Temple and Schur bounds for Cr₃Cu as a three-armed star

Sites 1, 2, 4 are Cr³⁺ (s = 3/2); site 3 is Cu²⁺ (s = 1/2). H = Σ J Sᵢ·Sⱼ over 3 bonds (model values, cm⁻¹):
J = 22 on 1–2
J = 18 on 1–4
J = 10 on 1–3
Bound E(S), the lowest energy of total spin S, and find the ground state's spin.

Bounds are rounded outwards (lower ones down, upper ones up), and the squared elements w and the terms of Schur's sum are rounded up. Errors and differences come from the printed numbers.

With S(…) summing spins, H is H₀ = 18 S₁·S(2,3,4) plus V = 4 S₁·S₂ − 8 S₁·S₃. If S(2,4) and S(2,3,4) have spins a and b, H₀ has Kambe's levels ε = −9 b(b+1) + 9 S(S+1) − 33.75. Piece by piece,
  4 S₁·S₂ ≥ −4×(3/2)×(3/2 + 1) = −15
  −8 S₁·S₃ ≥ −8×(3/2)×(1/2) = −6
So V ≥ −15 − 6 = −21.

By Weyl, a sector's nth level is at least its nth ε − 21; ρ is this bound for n = 2. Its first Kambe state has ⟨H⟩ = η ≥ E, where each bond of V adds J × projection factors × the dot product of the groups it joins. V's squared elements w to other states follow from 6j symbols, and only nonzero ones are listed. Temple gives E ≥ η − Σw/(ρ − η) if η < ρ. The Schur complement gives E ≥ L if L < ρ and Σ w/(ε − 21 − L) ≤ η − L.

S = 2, 7 multiplets: (a, b) = (3, 7/2) at ε = −121.5, (2, 5/2) at −58.5, (3, 5/2) at −58.5, (1, 3/2) at −13.5, …
  η = −121.5 + 4×(3/7)×(−27/4) − 8×(1/7)×(−27/4) = −1755/14, between −125.3572 and −125.3571, and ρ = −79.5.
  To (2, 5/2) at −58.5: w = 4²×6/7 < 13.715
  To (3, 5/2) at −58.5: w = (4 + 2×8)²×6/49 < 48.98
  Temple: E ≥ −125.3572 − 62.695/45.8571 ≥ −126.73.
  Schur: L = −126.69 works, as 13.715/47.19 + 48.98/47.19 ≤ 0.2907 + 1.038 = 1.3287 ≤ 1.3328.

S = 1, 6 multiplets: (a, b) = (2, 5/2) at ε = −94.5, (3, 5/2) at −94.5, (1, 3/2) at −49.5, (2, 3/2) at −49.5, …
  η = −94.5 + 4×(2/5)×(−21/4) − 8×(1/5)×(−21/4) = −94.5. The lowest ε is degenerate, so Weyl's E ≥ −115.5 stands.

Diagonalization certifies −126.42056 ≤ E(2) ≤ −126.42055. Errors from that upper end, relative to η − E ≈ −125.3571 + 126.42055 = 1.06345, with Schur and Ritz keeping the lowest Kambe states exactly:
  Weyl: ≥ −142.5 (1512%)
  Temple: ≥ −126.73 (29%)
  1 state: ≥ −126.69 (25%), ≤ −125.3571 (100%)
  3 states: ≥ −126.4229 (0.22%), ≤ −126.408 (1.2%)
  5 states: ≥ −126.42057 (<0.01%), ≤ −126.42047 (<0.01%)
With the true second level, about −69.261, in place of ρ, Temple's formula would give −125.3571 − 62.695/56.0961 ≈ −126.475, an error of 5.1%.

For other spins Weyl gives E(0) ≥ −88.5 from (1, 3/2), E(3) ≥ −88.5 from (3, 7/2), E(4) ≥ −16.5 from (3, 7/2), and no less for the rest. So S = 2 is lowest, by between −115.5 + 126.42055 = 10.92055 and −94.5 + 126.42056 = 31.92056 cm⁻¹.